Landau levels with both Rashba and Dresselhaus coupling

An electron in the continuum plane has H = ½π² + 0.6(σ_xπ_y − σ_yπ_x) + 0.1(σ_xπ_x − σ_yπ_y) + ½σ_z, with π = p + ½(−y, x) for a field B = 1, Pauli matrices σ and ħ = m = e = 1. With n the Landau index, the parity (−1)ⁿσ_z is conserved. Enclose E, the third Landau level of parity −1.

Bounds, including intermediate ones, are rounded outwards (lower ones down, upper ones up). Relative gaps come from the printed numbers.

The state (n, σ_z) has energy (n + ½) + ½σ_z. The Rashba term joins (n, ↑) to (n + 1, ↓), with the squared element 2·1·0.6²(n + 1) = 0.72(n + 1). The Dresselhaus term joins (n, ↓) to (n + 1, ↑), with 0.02(n + 1). The sector is a chain with energies aᵢ and bonds bᵢ from i to i + 1:
i | n, spin | aᵢ | bᵢ²
0 | 0, ↓ | 0 | 0.02
1 | 1, ↑ | 2 | 1.44
2 | 2, ↓ | 2 | 0.06
3 | 3, ↑ | 4 | 2.88
4 | 4, ↓ | 4 | 0.1
5 | 5, ↑ | 6 | 4.32
6 | 6, ↓ | 6 | 0.14
7 | 7, ↑ | 8 | 5.76
8 | 8, ↓ | 8 | 0.18
9 | 9, ↑ | 10 | 7.2

Cutting the chain gives upper bounds. For lower bounds, Cauchy–Schwarz trades each bond b of the tail for shifts −w and −b²/w of its two sites. If the tail then stays above ε, there are at most as many levels below ε as negative pivots dᵢ = aᵢ − ε − bᵢ²/dᵢ₊₁.

Keep 4 sites, with w alternating between 1.8 and 0.05 from b₃ on. Site 4 becomes 4 − 0.05 − 2.88/1.8 ≥ 2.35, and site 5 becomes 6 − 1.8 − 0.1/0.05 ≥ 2.20. Every two sites these rise by 1.2 and 1.2. At ε = 2.19:
  d₃ = 1.81 − 1.8 ≈ 0.0100
  d₂ = −0.19 − 0.06/0.0100 ≈ −6.19
  d₁ = −0.19 + 1.44/6.19 ≈ 0.0426
  d₀ = −2.19 − 0.02/0.0426 ≈ −2.7
With two negative pivots, E ≥ 2.19. The plain cut at ε = 3.17 has
  d₃ = 0.83
  d₂ = −1.17 − 0.06/0.830 ≈ −1.242289
  d₁ = −1.17 + 1.44/1.242289 ≈ −0.0108
  d₀ = −3.17 + 0.02/0.0108 ≈ −1.3
With three negative pivots, E ≤ 3.17.

Keep 8 sites, with w alternating between 1.1 and 0.028 from b₇ on. Site 8 becomes 8 − 0.028 − 5.76/1.1 ≥ 2.735636, and site 9 becomes 10 − 1.1 − 0.18/0.028 ≥ 2.471428. Every two sites these rise by 0.69 and 0.57. At ε = 2.277399:
  d₇ = 5.722601 − 1.1 ≈ 4.622601
  d₆ = 3.722601 − 0.14/4.622601 ≈ 3.69231502
  d₅ = 3.722601 − 4.32/3.69231502 ≈ 2.55260332
  d₄ = 1.722601 − 0.1/2.55260332 ≈ 1.6834253086
  d₃ = 1.722601 − 2.88/1.6834253086 ≈ 0.011803387
  d₂ = −0.277399 − 0.06/0.011803387 ≈ −5.360686
  d₁ = −0.277399 + 1.44/5.360686 ≈ −0.0087767
  d₀ = −2.277399 + 0.02/0.0087767 ≈ 0.0014
With two negative pivots, E ≥ 2.277399. The plain cut at ε = 2.277413 has
  d₇ = 5.722587
  d₆ = 3.722587 − 0.14/5.722587 ≈ 3.6981225401
  d₅ = 3.722587 − 4.32/3.6981225401 ≈ 2.5544266827
  d₄ = 1.722587 − 0.1/2.5544266827 ≈ 1.68343927238
  d₃ = 1.722587 − 2.88/1.68343927238 ≈ 0.01180357748
  d₂ = −0.277413 − 0.06/0.01180357748 ≈ −5.3606177
  d₁ = −0.277413 + 1.44/5.3606177 ≈ −0.0087872
  d₀ = −2.277413 + 0.02/0.0087872 ≈ −0.0014
With three negative pivots, E ≤ 2.277413.

In exact arithmetic, with gaps relative to the cyclotron energy 1:
sites | first w | lower | upper | relative gap | seconds
3 | 0.25 | 2.0 | 3.3 | 1.3 | 0.03
4 | 1.8 | 2.19 | 3.17 | 0.98 | 0.03
5 | 0.04 | 2.276 | 2.297 | 0.021 | 0.03
6 | 1.2 | 2.2771 | 2.2835 | 0.0064 | 0.03
8 | 1.1 | 2.277399 | 2.277413 | 1.4e-5 | 0.03
10 | 0.94 | 2.2774004696 | 2.2774004782 | 8.6e-9 | 0.04

The eigenstate's weights on sites 0 to 7 are about 8.6e-5, 0.0222, 0.0011, 0.4794, 0.4872, 0.0075, 0.0024 and 1.5e-5 (uncertified). They give ⟨σ_z⟩ ≈ 0.018.

The first three levels of each parity:
parity | level | lower | upper
+1 | 1 | 0.14188 | 0.14189
+1 | 2 | 1.49341 | 1.49342
+1 | 3 | 1.87213 | 1.87214
−1 | 1 | −0.01546 | −0.01545
−1 | 2 | 0.79916 | 0.79917
−1 | 3 | 2.27740 | 2.27741
The ground level has parity −1, and the first gap lies between 0.15733 and 0.15735, against 1 without spin–orbit coupling.